The saturation field of a Heisenberg magnet on the infinite square bilayer

Site i has spin sᵢ and spin vector Sᵢ (ħ = 1), for which its name also stands. Letters name the sites of a cell, subscripts give the cell's coordinates, and H is the sum of h over all translations. When −BΣᵢ Sᵢᶻ is added, the fully polarized state is a ground state exactly when B ≥ B*. Enclose B* for
  (a) h = a₀₀·a₁₀ + a₀₀·a₀₁ + b₀₀·b₁₀ + b₀₀·b₀₁ + a₀₀·b₀₀, with all spins 1
  (b) h = a₀₀·a₁₀ + a₀₀·a₀₁ + b₀₀·b₁₀ + b₀₀·b₀₁ + a₀₀·b₀₀, with all spins 1/2
  (c) h = 2a₀₀·a₁₀ + 2a₀₀·a₀₁ + 2b₀₀·b₁₀ + 2b₀₀·b₀₁ + a₀₀·b₀₀, with all spins 1
  (d) h = a₀₀·a₁₀ + a₀₀·a₀₁ + b₀₀·b₁₀ + b₀₀·b₀₁ + a₀₀·b₀₀, with all spins 3/2

(a) Put nᵢ = sᵢ − Sᵢᶻ ≥ 0 and let J be the couplings. Counted from the polarized state, the energy is Σ Jnᵢnⱼ + Σ (B − Σⱼ Jsⱼ)nᵢ plus the transverse exchange. With |A|² = A†A, that exchange is the cross part of W/2, where
  W = |a₀₀⁺ + a₁₀⁺|² + |a₀₀⁺ + a₀₁⁺|² + |b₀₀⁺ + b₁₀⁺|² + |b₀₀⁺ + b₀₁⁺|² + |a₀₀⁺ + b₀₀⁺|² + translates.
The rest of W is Σ κᵢSᵢ⁻Sᵢ⁺, and Sᵢ⁻Sᵢ⁺ = nᵢ(2sᵢ + 1 − nᵢ) ≤ 2sᵢnᵢ. Both W and Σ Jnᵢnⱼ are nonnegative and can be dropped. So no number of flips lowers the energy once B ≥ Σⱼ Jsⱼ + κᵢsᵢ at every site:
site | Σⱼ Jsⱼ | κᵢ | field
a | 5 | 1 + 1 + 1 + 1 + 1 = 5 | 10
b | 5 | 1 + 1 + 1 + 1 + 1 = 5 | 10
So B* ≤ 10.

One magnon, made by Σ uᵢSᵢ⁻, lowers the energy if B < Σ Jsᵢsⱼ(uᵢ − uⱼ)²/Σ sᵢuᵢ². With u = (1, −1), changing sign from cell to cell along x and y,
  B* ≥ [5·2²]/[2·1²] = 10. The bounds meet, so B* = 10.

(b) Now
  W = |a₀₀⁺ + a₁₀⁺|² + |a₀₀⁺ + a₀₁⁺|² + |b₀₀⁺ + b₁₀⁺|² + |b₀₀⁺ + b₀₁⁺|² + |a₀₀⁺ + b₀₀⁺|² + translates.
It is enough that B reach these fields:
site | Σⱼ Jsⱼ | κᵢ | field
a | 5/2 | 1 + 1 + 1 + 1 + 1 = 5 | 5
b | 5/2 | 1 + 1 + 1 + 1 + 1 = 5 | 5
So B* ≤ 5.

With u = (1, −1), changing sign from cell to cell along x and y,
  B* ≥ [(5/4)·2²]/[1²] = 5. The bounds meet, so B* = 5.

(c) Now
  W = 2|a₀₀⁺ + a₁₀⁺|² + 2|a₀₀⁺ + a₀₁⁺|² + 2|b₀₀⁺ + b₁₀⁺|² + 2|b₀₀⁺ + b₀₁⁺|² + |a₀₀⁺ + b₀₀⁺|² + translates.
It is enough that B reach these fields:
site | Σⱼ Jsⱼ | κᵢ | field
a | 9 | 2 + 2 + 2 + 2 + 1 = 9 | 18
b | 9 | 2 + 2 + 2 + 2 + 1 = 9 | 18
So B* ≤ 18.

With u = (1, −1), changing sign from cell to cell along x and y,
  B* ≥ [9·2²]/[2·1²] = 18. The bounds meet, so B* = 18.

(d) Now
  W = |a₀₀⁺ + a₁₀⁺|² + |a₀₀⁺ + a₀₁⁺|² + |b₀₀⁺ + b₁₀⁺|² + |b₀₀⁺ + b₀₁⁺|² + |a₀₀⁺ + b₀₀⁺|² + translates.
It is enough that B reach these fields:
site | Σⱼ Jsⱼ | κᵢ | field
a | 15/2 | 1 + 1 + 1 + 1 + 1 = 5 | 15
b | 15/2 | 1 + 1 + 1 + 1 + 1 = 5 | 15
So B* ≤ 15.

With u = (1, −1), changing sign from cell to cell along x and y,
  B* ≥ [(45/4)·2²]/[3·1²] = 15. The bounds meet, so B* = 15.